Density-matrix bounds for HSBr as Br–S–H bends, (10e, 7o)

The model geometry is Cs, with these bond lengths in Å: S–Br 2.21; S–H 1.35. Angle: H–S–Br 95°. From there the angle Br–S–H is set to θ = 75°, 90°, 105°, 120°, 135°, 150°, 165° and 180°. At each point H is the Coulomb Hamiltonian of 10 electrons in the 7 natural orbitals of a ¹A′ CASSCF/def2-SVP solution, with 21 inner orbitals (16 a′, 5 a″) kept full. This finite model is defined by its integrals in double precision, and its lower bounds say nothing about the continuum.

Orbitals at 90° (Cs labels; main atomic weights):
1 (a″): π(S–Br); Br 4p 76%, S 3p 24%
2 (a″): π*(S–Br); S 3p 76%, Br 4p 24%
3 (a′): on S; S 3s 86%
4 (a′): σ(S–H); S 3p 59%, H 1s 38%
5 (a′): σ(S–Br); Br 4p 52%, S 3p 45%
6 (a′): σ*(S–Br); S 3p 52%, Br 4p 40%
7 (a′): σ*(S–H); H 1s 50%, S 3p 36%

E(θ) is H's lowest singlet eigenvalue, in millihartree (mEh) from −2970.073 hartree. The correlation energy will mean its depth below the restricted Hartree–Fock solution of H that is reached from Φ, the closed-shell determinant of these orbitals with most weight in that state. How do the lower bounds hold up along this path, and do MP2 or coupled cluster fall below them?

Energy bounds are rounded outwards (lower ones down, upper ones up), and MP2, CCSD and CCSD(T) energies towards E. The bounds' gaps, and the percentages that follow, come from the printed numbers.

⟨H⟩ is linear in the one- and two-electron density matrices (the moments), so its minimum under conditions that every state obeys is a lower bound, here certified in interval arithmetic. The minimizing moments are called the optimum. With annihilators a, occupations n = a†a and their total N, ⟨B†B⟩ ≥ 0 for any linear combination B of monomials aa (D), a†a† (Q) or a†a (G). For aaa (T1) or a†aa (T2), the three-electron terms cancel in ⟨B†B + BB†⟩ ≥ 0. The moments are spin-invariant, and obey the sum rules ⟨X(N − 10)⟩ = ⟨XS_z⟩ = 0 for X = 1 or a†a.

Full CI gives the trial state Ψ (¹A′), which is numerically exact, so the gaps below are the lower bounds' own slack.
θ | natural occupations | weight of Φ | correlation energy | E ≤
75° | 2.00 2.00 2.00 1.97 1.95 0.05 0.03 | 0.96 | 40.7 | −27.437
90° | 2.00 2.00 2.00 1.97 1.96 0.05 0.03 | 0.96 | 38.8 | −39.484
105° | 2.00 2.00 2.00 1.98 1.95 0.05 0.03 | 0.96 | 38.5 | −37.510
120° | 2.00 2.00 2.00 1.97 1.95 0.06 0.03 | 0.96 | 39.6 | −23.998
135° | 2.00 2.00 2.00 1.97 1.94 0.07 0.03 | 0.95 | 42.2 | −0.693
150° | 2.00 2.00 1.99 1.97 1.92 0.09 0.03 | 0.94 | 46.3 | 30.819
165° | 2.00 2.00 1.99 1.96 1.89 0.14 0.03 | 0.92 | 52.0 | 68.440
180° | 2.00 2.00 1.96 1.95 1.77 0.30 0.03 | 0.84 | 56.2 | 107.027

Lower bounds, with each gap as a share of the correlation energy:
θ | DQ | DQG | DQG+T1 | DQG+T1+T2
75° | −68.9 (102%) | −29.57 (5.2%) | −28.690 (3.1%) | −27.457 (0.049%)
90° | −70.3 (79%) | −41.369 (4.9%) | −40.574 (2.8%) | −39.497 (0.034%)
105° | −63.0 (66%) | −39.266 (4.6%) | −38.554 (2.7%) | −37.522 (0.031%)
120° | −49.0 (63%) | −25.733 (4.4%) | −25.143 (2.9%) | −24.010 (0.030%)
135° | −27.9 (64%) | −2.517 (4.3%) | −1.931 (2.9%) | −0.706 (0.031%)
150° | 0.8 (65%) | 28.80 (4.4%) | 29.477 (2.9%) | 30.799 (0.043%)
165° | 32.9 (68%) | 66.09 (4.5%) | 66.854 (3.1%) | 68.401 (0.075%)
180° | 42.0 (116%) | 103.36 (6.5%) | 104.29 (4.9%) | 106.918 (0.19%)
mean seconds | 0.1 | 0.2 | 0.4 | 2.9

Next is the DQG optimum, uncertified. An eigenvalue is the least value of a condition's mean square over B with coefficients of norm 1 (– if above −10⁻⁵).
θ | DQG gap | largest difference from Ψ's occupations | T1 eigenvalue | T2 eigenvalue | gap closed by T1
75° | 2.133 | 0.0045 | −0.0021 | −0.0041 | 41%
90° | 1.885 | 0.0040 | −0.0021 | −0.0043 | 42%
105° | 1.756 | 0.0034 | −0.0019 | −0.0039 | 41%
120° | 1.735 | 0.0035 | −0.0018 | −0.0037 | 34%
135° | 1.824 | 0.0044 | −0.0019 | −0.0040 | 32%
150° | 2.019 | 0.0058 | −0.0024 | −0.0048 | 34%
165° | 2.35 | 0.010 | −0.0028 | −0.0053 | 33%
180° | 3.667 | 0.048 | −0.0037 | −0.0068 | 25%

At 90°, Ψ has the leading weights |2222200⟩ 0.962, |2222020⟩ 0.021, |2220202⟩ 0.011 (digits are occupations of that point's natural orbitals, in order). The DQG optimum violates T2, for example on orbitals 4 [σ(S–H)], 5 [σ(S–Br)], 6 [σ*(S–Br)] and 7 [σ*(S–H)]. Take B₁ = a†₄↓a₇↑a₅↑ and B₂ = a†₄↓a₆↑a₄↑ (braces are anticommutators).
rounded mean of | Ψ | DQG
{B₁†, B₁} = (1−n₄↓)n₅↑n₇↑ + n₄↓(1−n₅↑)(1−n₇↑) = n₄↓ − n₄↓n₅↑ − n₄↓n₇↑ + n₅↑n₇↑ | 0.0321 | 0.0309
{B₂†, B₂} = n₄↑(1−n₄↓)n₆↑ + (1−n₄↑)n₄↓(1−n₆↑) | 0.0008 | 0.0004
{B₁†, B₂} = [(1−n₄↓) + n₄↓]a†₅↑a†₇↑a₆↑a₄↑ = a†₅↑a†₇↑a₆↑a₄↑ | −0.0041 | −0.0062
In the last column the cross term's size exceeds the Cauchy–Schwarz limit √(0.0309×0.0004) = 0.0035. For B = B₁ + 4B₂, ⟨B†B + BB†⟩ = 0.0309 + 16×0.0004 − 8×0.0062 = −0.0123, against 0.0121 in Ψ. Alone, this 2×2 block gives E ≥ −41.272, closing 5.1% of the gap.

That optimum also violates T1, for example on orbitals 4 [σ(S–H)], 5 [σ(S–Br)], 6 [σ*(S–Br)] and 7 [σ*(S–H)]. Take B₁ = a₆↑a₄↓a₄↑, B₂ = a₇↑a₅↑a₄↓ and B₃ = a₇↑a₅↓a₄↑.
rounded mean of | Ψ | DQG
{B₁†, B₁} = n₄↑n₄↓n₆↑ + (1−n₄↑)(1−n₄↓)(1−n₆↑) = 1 − n₄↑ − n₄↓ − n₆↑ + n₄↑n₄↓ + n₄↑n₆↑ + n₄↓n₆↑ | 0.0343 | 0.0324
{B₂†, B₂} = n₄↓n₅↑n₇↑ + (1−n₄↓)(1−n₅↑)(1−n₇↑) | 0.0015 | 0.0009
{B₃†, B₃} = n₄↑n₅↓n₇↑ + (1−n₄↑)(1−n₅↓)(1−n₇↑) | 0.0011 | 0.0009
{B₁†, B₂} = −[n₄↓ + (1−n₄↓)]a†₄↑a†₆↑a₇↑a₅↑ = −a†₄↑a†₆↑a₇↑a₅↑ | 0.0041 | 0.0062
{B₁†, B₃} = [n₄↑ + (1−n₄↑)]a†₄↓a†₆↑a₇↑a₅↓ = a†₄↓a†₆↑a₇↑a₅↓ | −0.0017 | −0.0049
{B₂†, B₃} = [n₇↑ + (1−n₇↑)]a†₄↓a†₅↑a₅↓a₄↑ = a†₄↓a†₅↑a₅↓a₄↑ | −0.0002 | −0.0001
For B = B₁ − 3B₂ + 2B₃, the last column gives ⟨B†B + BB†⟩ = 0.0324 + 9×0.0009 + 4×0.0009 − 6×0.0062 − 4×0.0049 + 12×0.0001 = −0.0115, against 0.0232 in Ψ. Alone, this 3×3 block gives E ≥ −41.319, closing 2.7% of the gap.

At 180°, where the DQG gap is largest in mEh, Ψ has the leading weights |2222200⟩ 0.838, |2222020⟩ 0.110, |2220220⟩ 0.024. The DQG optimum violates T2, for example on orbitals 3 [σ(S–Br, S–H)] and 6, 7 [σ*(S–Br, S–H)]. Take B₁ = a†₃↓a₇↑a₆↑ and B₂ = a†₆↓a₇↑a₃↑.
rounded mean of | Ψ | DQG
{B₁†, B₁} = (1−n₃↓)n₆↑n₇↑ + n₃↓(1−n₆↑)(1−n₇↑) = n₃↓ − n₃↓n₆↑ − n₃↓n₇↑ + n₆↑n₇↑ | 0.8389 | 0.8198
{B₂†, B₂} = n₃↑(1−n₆↓)n₇↑ + (1−n₃↑)n₆↓(1−n₇↑) | 0.0066 | 0.0029
{B₁†, B₂} = −[n₇↑ + (1−n₇↑)]a†₆↑a†₆↓a₃↓a₃↑ = −a†₆↑a†₆↓a₃↓a₃↑ | 0.0710 | 0.0639
In the last column the cross term's size exceeds the Cauchy–Schwarz limit √(0.8198×0.0029) = 0.0488. For B = B₁ − 10B₂, ⟨B†B + BB†⟩ = 0.8198 + 100×0.0029 − 20×0.0639 = −0.1682, against 0.0789 in Ψ. Alone, this 2×2 block gives E ≥ 103.45, closing 2.5% of the gap.

That optimum also violates T1, for example on orbitals 3 [σ(S–Br, S–H)], 5 [nonbonding] and 6, 7 [σ*(S–Br, S–H)]. Take B₁ = a₇↑a₆↓a₆↑, B₂ = a₇↑a₃↓a₃↑ and B₃ = a₇↑a₅↓a₃↑.
rounded mean of | Ψ | DQG
{B₁†, B₁} = n₆↑n₆↓n₇↑ + (1−n₆↑)(1−n₆↓)(1−n₇↑) = 1 − n₆↑ − n₆↓ − n₇↑ + n₆↑n₆↓ + n₆↑n₇↑ + n₆↓n₇↑ | 0.83904 | 0.81463
{B₂†, B₂} = n₃↑n₃↓n₇↑ + (1−n₃↑)(1−n₃↓)(1−n₇↑) | 0.00865 | 0.00593
{B₃†, B₃} = n₃↑n₅↓n₇↑ + (1−n₃↑)(1−n₅↓)(1−n₇↑) | 0.00728 | 0.00580
{B₁†, B₂} = [n₇↑ + (1−n₇↑)]a†₆↑a†₆↓a₃↓a₃↑ = a†₆↑a†₆↓a₃↓a₃↑ | −0.07098 | −0.06387
{B₁†, B₃} = [n₇↑ + (1−n₇↑)]a†₆↑a†₆↓a₅↓a₃↑ = a†₆↑a†₆↓a₅↓a₃↑ | 0.00566 | 0.00224
{B₂†, B₃} = [n₃↑n₇↑ − (1−n₃↑)(1−n₇↑)]a†₃↓a₅↓ = −(1 − n₃↑ − n₇↑)a†₃↓a₅↓ | 0.00248 | 0.00270
For B = B₁ + 11B₂ − 5B₃, the last column gives ⟨B†B + BB†⟩ = 0.81463 + 121×0.00593 + 25×0.00580 − 22×0.06387 − 10×0.00224 − 110×0.00270 = −0.04738, against 0.17673 in Ψ. Alone, this 3×3 block gains next to nothing.

MP2, CCSD (iterated from the CISD amplitudes) and CCSD(T) are floating-point values for the same H, on the restricted Hartree–Fock solution that Φ relaxes to.
θ | HOMO–LUMO gap (hartree) | MP2 | CCSD | CCSD(T)
75° | 0.47 | −14.3 | −27.317 | −27.396
90° | 0.48 | −26.4 | −39.407 | −39.459
105° | 0.48 | −24.3 | −37.428 | −37.486
120° | 0.46 | −10.1 | −23.877 | −23.965
135° | 0.43 | 14.6 | −0.517 | −0.645
150° | 0.39 | 48.5 | 31.06 | 30.887
165° | 0.34 | 90.0 | 68.79 | 68.538
180° | 0.29 | 134.6 | 107.83 | 107.104
All the values shown lie above the upper bounds, and so above E.

One point's lower bound and another's upper bound enclose E(180°) − E(90°), which the trial energies put at 146.511.
conditions | at least | at most | width over that
DQG | 103.36 − (−39.484) = 142.844 | 107.027 − (−41.369) = 148.396 | 3.8%
DQG+T1 | 104.29 − (−39.484) = 143.774 | 107.027 − (−40.574) = 147.601 | 2.6%
DQG+T1+T2 | 106.918 − (−39.484) = 146.402 | 107.027 − (−39.497) = 146.524 | 0.083%
DQG proves that 90° is the lowest of these points in this orbital space, whereas DQ cannot rule out 75°, 105° or 120°.